Stacking of close-packed layers, with J₁, J₂, J₃ and J₅

An infinite stack of close-packed layers has each layer in position A, B or C, unlike the one below. Let σᵢ = +1 if the step to layer i is A→B, B→C or C→A, and −1 otherwise. The energy is the sum over i of w = −J₁σᵢ₋₁σᵢ − J₂σᵢ₋₂σᵢ − J₃σᵢ₋₃σᵢ − J₅σᵢ₋₅σᵢ. Bound the least energy per layer, E₀, over all sequences, for (J₁, J₂, J₃, J₅) = (6, −8, −4, −1), (−1, −1, 2, −1) and (4, 6, −5, 1).

Call a layer h if its two neighbours have the same position, and c otherwise. Then σ changes sign exactly at the h layers, so the letters fix every term. A sequence is a walk v → v′ on 16 states, the last four symbols, and w(x) is the cost of appending x. For any function u, u(v′) − u(v) telescopes, so E₀ ≥ min [w + u(v′) − u(v)] over all steps. Any cycle's mean cost is an upper bound, and the best u reaches the minimum mean cycle.

For (6, −8, −4, −1), no step is cheaper than appending c to ccch, so E₀ ≥ −6 − 8 − 4 − 1 = −19.

v | w(c) | w(h)
cccc | 7 | −7
ccch | −19 | 19
cchc | −3 | 3
cchh | −9 | 9
chcc | 5 | −5
chch | −17 | 17
chhc | −1 | 1
chhh | −11 | 11
hccc | 5 | −5
hcch | −17 | 17
hchc | −1 | 1
hchh | −11 | 11
hhcc | 7 | −7
hhch | −19 | 19
hhhc | −3 | 3
hhhh | −9 | 9

Write the state as abde, with c = +1 and h = −1. A linear program finds the best polynomial u of each degree.
Karp's algorithm finds the cycle (cch) = 6H, which gives E₀ ≤ −25/3. Gaps are relative to the full range of the energy per layer, from the minimum to the maximum mean cycle, 52/3.
Degree 1, 4 coefficients: u = (4e − 10d)/3 gives E₀ ≥ −29/3, a gap of 7.7%.
Degree 2, 10 coefficients: u = (13e − 3ab − 3bd − 11de)/3 gives E₀ ≥ −25/3. Then no excess Δ = w + u(v′) − u(v) + 25/3 is negative:

v | u | Δ(c) | Δ(h)
cccc | −4/3 | 46/3 | 0
ccch | −8/3 | 0 | 22
cchc | 8 | 0 | 14/3
cchh | −8 | 46/3 | 52/3
chcc | 8/3 | 34/3 | 0
chch | 4/3 | 0 | 18
chhc | 8 | 0 | 2/3
chhh | −8 | 34/3 | 52/3
hccc | 2/3 | 34/3 | 0
hcch | −2/3 | 0 | 18
hchc | 10 | 0 | 2/3
hchh | −6 | 34/3 | 52/3
hhcc | 2/3 | 46/3 | 0
hhch | −2/3 | 0 | 22
hhhc | 6 | 0 | 14/3
hhhh | −10 | 46/3 | 52/3

Δ vanishes along hcch → cchc → chcc → hcch, which repeats (cch), the polytype 6H with layers ABCACB, so E₀ = (J₂ + 3J₃ − J₁ − J₅)/3 = −25/3. No other cycle ties. A cheapest fault, …(cch) chcch (cch)…, pays 14/3 on cchc → chch. Now vary J₃ alone. As E₀ is concave, certificates at the crossings and limits (not shown) prove the whole table.

a ground state | E₀ | range
(cch) = 6H | (3J₃ − 13)/3 | J₃ ≤ −11/3
(ch) = 4H | −8 | −11/3 ≤ J₃ ≤ 17/3
(chchh) = 10H | (−23 − 3J₃)/5 | 17/3 ≤ J₃ ≤ 9
(chh) = 9R | −1 − J₃ | J₃ ≥ 9

For (−1, −1, 2, −1), no step is cheaper than appending h to chhc, so E₀ ≥ −1 − 1 − 2 − 1 = −5.

v | w(c) | w(h)
cccc | 1 | −1
ccch | 1 | −1
cchc | 3 | −3
cchh | −1 | 1
chcc | −1 | 1
chch | 3 | −3
chhc | 5 | −5
chhh | −3 | 3
hccc | −1 | 1
hcch | 3 | −3
hchc | 5 | −5
hchh | −3 | 3
hhcc | 1 | −1
hhch | 1 | −1
hhhc | 3 | −3
hhhh | −1 | 1

Degree 1, 4 coefficients: u = −a − 2b − d − e gives E₀ ≥ −3. Then no excess Δ = w + u(v′) − u(v) + 3 is negative:

v | u | Δ(c) | Δ(h)
cccc | −5 | 4 | 4
ccch | −3 | 4 | 4
cchc | −3 | 8 | 4
cchh | −1 | 4 | 8
chcc | −1 | 0 | 4
chch | 1 | 4 | 0
chhc | 1 | 8 | 0
chhh | 3 | 0 | 8
hccc | −3 | 0 | 4
hcch | −1 | 4 | 0
hchc | −1 | 8 | 0
hchh | 1 | 0 | 8
hhcc | 1 | 0 | 0
hhch | 3 | 0 | 0
hhhc | 3 | 4 | 0
hhhh | 5 | 0 | 4

Δ vanishes along hchh → chhc → hhch → hchh, which repeats (chh), the polytype 9R with layers ABCBCACAB, so E₀ = (J₁ + J₂ − 3J₃ + J₅)/3 = −3. Other cycles, such as (chchh) = 10H, have no excess either. In all, 6 steps on 5 states lie on such cycles. The largest eigenvalue of their adjacency matrix is the root 1.1939 of x⁵ − x² − 1, whose logarithm, 0.177, is the residual entropy per layer. Now vary J₂ alone.

a ground state | E₀ | range
(ch) = 4H | J₂ | J₂ ≤ −6
(chchh) = 10H | (3J₂ − 12)/5 | −6 ≤ J₂ ≤ −1
(chh) = 9R | (J₂ − 8)/3 | −1 ≤ J₂ ≤ 2
(c) = 3C | −J₂ | J₂ ≥ 2

For (4, 6, −5, 1), no step is cheaper than appending c to chhc, so E₀ ≥ −4 − 6 − 5 − 1 = −16.

v | w(c) | w(h)
cccc | −6 | 6
ccch | −2 | 2
cchc | −14 | 14
cchh | 6 | −6
chcc | −4 | 4
chch | −4 | 4
chhc | −16 | 16
chhh | 8 | −8
hccc | −4 | 4
hcch | −4 | 4
hchc | −16 | 16
hchh | 8 | −8
hhcc | −6 | 6
hhch | −2 | 2
hhhc | −14 | 14
hhhh | 6 | −6

Karp's algorithm finds the cycle (c) = 3C, which gives E₀ ≤ −6. Gaps are relative to the full range, 44/3.
Degree 1, 4 coefficients: u = (12d + 8e − a − 2b)/3 gives E₀ ≥ −22/3, a gap of 9.1%.
Degree 2, 10 coefficients: u = ab + bd + 5de gives E₀ ≥ −6. Then no excess Δ = w + u(v′) − u(v) + 6 is negative:

v | u | Δ(c) | Δ(h)
cccc | 7 | 0 | 2
ccch | −3 | 2 | 16
cchc | −5 | 0 | 18
cchh | 5 | 2 | 0
chcc | 3 | 4 | 2
chch | −7 | 2 | 20
chhc | −5 | 0 | 22
chhh | 5 | 6 | 0
hccc | 5 | 4 | 2
hcch | −5 | 2 | 20
hchc | −7 | 0 | 22
hchh | 3 | 6 | 0
hhcc | 5 | 0 | 2
hhch | −5 | 2 | 16
hhhc | −3 | 0 | 18
hhhh | 7 | 2 | 0

Δ vanishes along cccc → cccc, which repeats (c), the polytype 3C with layers ABC, so E₀ = −J₁ − J₂ − J₃ − J₅ = −6. The only other such cycle, (h) = 2H, shares no state with it, so there is no residual entropy. Now vary J₂ alone.

a ground state | E₀ | range
(ch) = 4H | J₂ | J₂ ≤ −12
(cchch) = 15R | (3J₂ − 24)/5 | −12 ≤ J₂ ≤ −7
(cch) = 6H | (J₂ − 20)/3 | −7 ≤ J₂ ≤ 5
(c) = 3C | −J₂ | J₂ ≥ 5